Glauber dynamics of a lattice gas on the sawtooth chain

Every site of the sawtooth chain (each base site has 2 base bonds and 2 slanted bonds; each tip site has 2 slanted bonds) has a particle (●) or none (○). A configuration's weight has a factor 0 per base bond with both ends occupied, 1/4 per slanted bond with both ends occupied and 1/3 per particle on base sites. At rate 1 each site is redrawn given the rest. Bound the generator's least nonzero decay rate Δ, for all large periodic systems whose length is a multiple of 6 cells.

All bounds and ranges are rounded outwards (lower limits down, upper ones up). The percentage width comes from the printed bounds.

Dobrushin's bound. A one-site difference between two coupled copies heals at rate 1. It spreads to a neighbour no faster than its influence, the total variation by which it changes that neighbour's law. So Δ ≥ 1 − Σ influence. Throughout, outside neighbours are treated as independent, even if shared or adjacent, which only adds cases. A site's law, as one neighbour (the partner) changes, with one row for each value of its odds:
other neighbours | odds ●:○ without the partner | P(●) if the partner is ●, ○ | influence
base site, base bond:
base ●, slanted ●● | 0:1 | 0, 0 | 0
base ○, slanted ●● | 1:48 | 0, 1/49 | 1/49
base ○, slanted ●○ | 1:12 | 0, 1/13 | 1/13
base ○, slanted ○○ | 1:3 | 0, 1/4 | 1/4
base site, slanted bond:
base ●●, slanted ● | 0:1 | 0, 0 | 0
base ○○, slanted ● | 1:12 | 1/49, 1/13 | 36/637
base ○○, slanted ○ | 1:3 | 1/13, 1/4 | 9/52
tip site, slanted bond:
slanted ● | 1:4 | 1/17, 1/5 | 12/85
slanted ○ | 1:1 | 1/5, 1/2 | 3/10
Here weighting base and tip sites 9:4 multiplies each term by the neighbour's weight over the site's, and 1 − max(2·1/4 + (8/9)·0.3, (9/2)·9/52) gives Δ ≥ 23/104.

Pairs. Minus the generator is a sum H of projectors hₓ = 1 − (conditional average over site x), which commute unless adjacent, so H² ≥ H + Σ{h,h′} over bonds. Also {h,h′} ≥ −c(th + h′/t) for any t > 0, with c the two sites' maximal correlation given the rest. The largest distinct values:
bond | their odds without each other | joint weights | c²
base | 1:48, 1:3 | [[0,1], [16,48]] | 16²/(1·64·16·49) = 1/196
base | 1:12, 1:12 | [[0,1], [1,12]] | 1²/(1·13·1·13) = 1/169
base | 1:12, 1:3 | [[0,1], [4,12]] | 4²/(1·16·4·13) = 1/52
base | 1:3, 1:3 | [[0,1], [1,3]] | 1²/(1·4·1·4) = 1/16
slanted | 1:12, 1:4 | [[1,16], [48,192]] | 576²/(17·240·49·208) = 0.00798
slanted | 1:12, 1:1 | [[1,4], [48,48]] | 144²/(5·96·49·52) = 54/3185
slanted | 1:3, 1:4 | [[1,16], [12,48]] | 144²/(17·60·13·64) = 27/1105
slanted | 1:3, 1:1 | [[1,4], [12,12]] | 36²/(5·24·13·16) = 27/520
So c ≤ 1/4 on base bonds and 0.2279 on slanted bonds. Then weighting base and tip sites 5:3 multiplies each term by the neighbour's weight over the site's, and 1 − max(2·1/4 + (6/5)·0.2279, (10/3)·0.2279) gives Δ ≥ 0.226.

The coefficient of h may depend on the other sites, which h leaves alone. An exact check shows {h,h′} + ah + a′h′ ≥ 0 with these a, listed by the site's odds without its partner, for partner ●, ○ (a dash where h vanishes):
base site, base bond: 1:48 → –, 0.03; 1:12 → –, 0.08; 1:3 → –, 0.26
tip site, slanted bond: 1:4 → 1, 0.18; 1:1 → 0.46, 0.32
base site, slanted bond: 1:12 → 0.3, 0.03; 1:3 → 0.47, 0.07
Over its bonds, a site's a add up to 2·0.03 + 2·0.3 = 0.66 amid base ○○, slanted ●● (base); 2·0.08 + 0.03 + 0.47 = 0.66 amid base ○○, slanted ●○ (base); 2·0.26 + 2·0.07 = 0.66 amid base ○○, slanted ○○ (base); 0.18 + 0.46 = 0.64 amid slanted ●○ (tip); 2·0.32 = 0.64 amid slanted ○○ (tip). Leaving out cases in which two neighbours exclude each other, the largest possible sum is 0.66, so Δ ≥ 0.34.

Clusters. A semidefinite program shares the products in H² among the bonds and the connected sets of k sites, so that each set's Σb{h,h′} + Σah is ≥ 0 for every boundary. Then Δ ≥ 1 − Σa, summed over the sets that contain a site, amid neighbours that do not exclude each other.
k | shapes | boundary cases | Δ ≥ (each a constant) | Δ ≥ (each a depends on the neighbours) | unknowns in the latter | seconds
2 | 2 | 15 | 0.230 | 0.361 | 11 | 0.02
3 | 4 | 81 | 0.562 | 0.631 | 50 | 0.09
4 | 5 | 222 | 0.613 | 0.663 | 94 | 0.4
5 | 9 | 720 | 0.665 | 0.686 | 201 | 4
Without the positive products of non-neighbours, k = 5 gives 0.632.

Upper bound. Δ ≤ ⟨H²⟩/⟨H⟩ for any test function. Take Σεₓuₓ, with u = 1, 0 on ●, ○ and ε having phases in multiples of π/3 whose differences have mean cosine −1/2 on base bonds and −1/2 on slanted bonds (averaging over the pattern's symmetric images gives every such bond that mean), of size 2:1 on base and tip sites. With dₓ = hₓuₓ, the ratio is 1 + 2Σ_bonds Re(ε*ε′)⟨dd′⟩/Σ_sites |ε|²⟨d²⟩. Each average lies between its extremes over all boundary conditions of a surrounding patch:
patch | ⟨d²⟩ base | ⟨d²⟩ tip | ⟨dd′⟩ base | ⟨dd′⟩ slanted | Δ ≤
7 sites (0.01 s) | 0.0709 to 0.0857 | 0.231 to 0.235 | 0.0081 to 0.0116 | 0.0212 to 0.0258 | 0.798
10 sites (0.02 s) | 0.0756 to 0.0782 | 0.232 to 0.234 | 0.0087 to 0.0102 | 0.0226 to 0.0235 | 0.772
14 sites (0.03 s) | 0.0769 to 0.0772 | 0.2329 to 0.2331 | 0.00938 to 0.00954 | 0.02307 to 0.02316 | 0.761
20 sites (0.8 s) | 0.07701 to 0.07704 | 0.232978 to 0.232982 | 0.009457 to 0.009461 | 0.023105 to 0.02311 | 0.760
Per cell, the last is 1 + (−4·0.009457 − 4·0.023105)/(4·0.07704 + 0.232982). So 0.686 ≤ Δ ≤ 0.760, a width of 9.7% of the upper bound.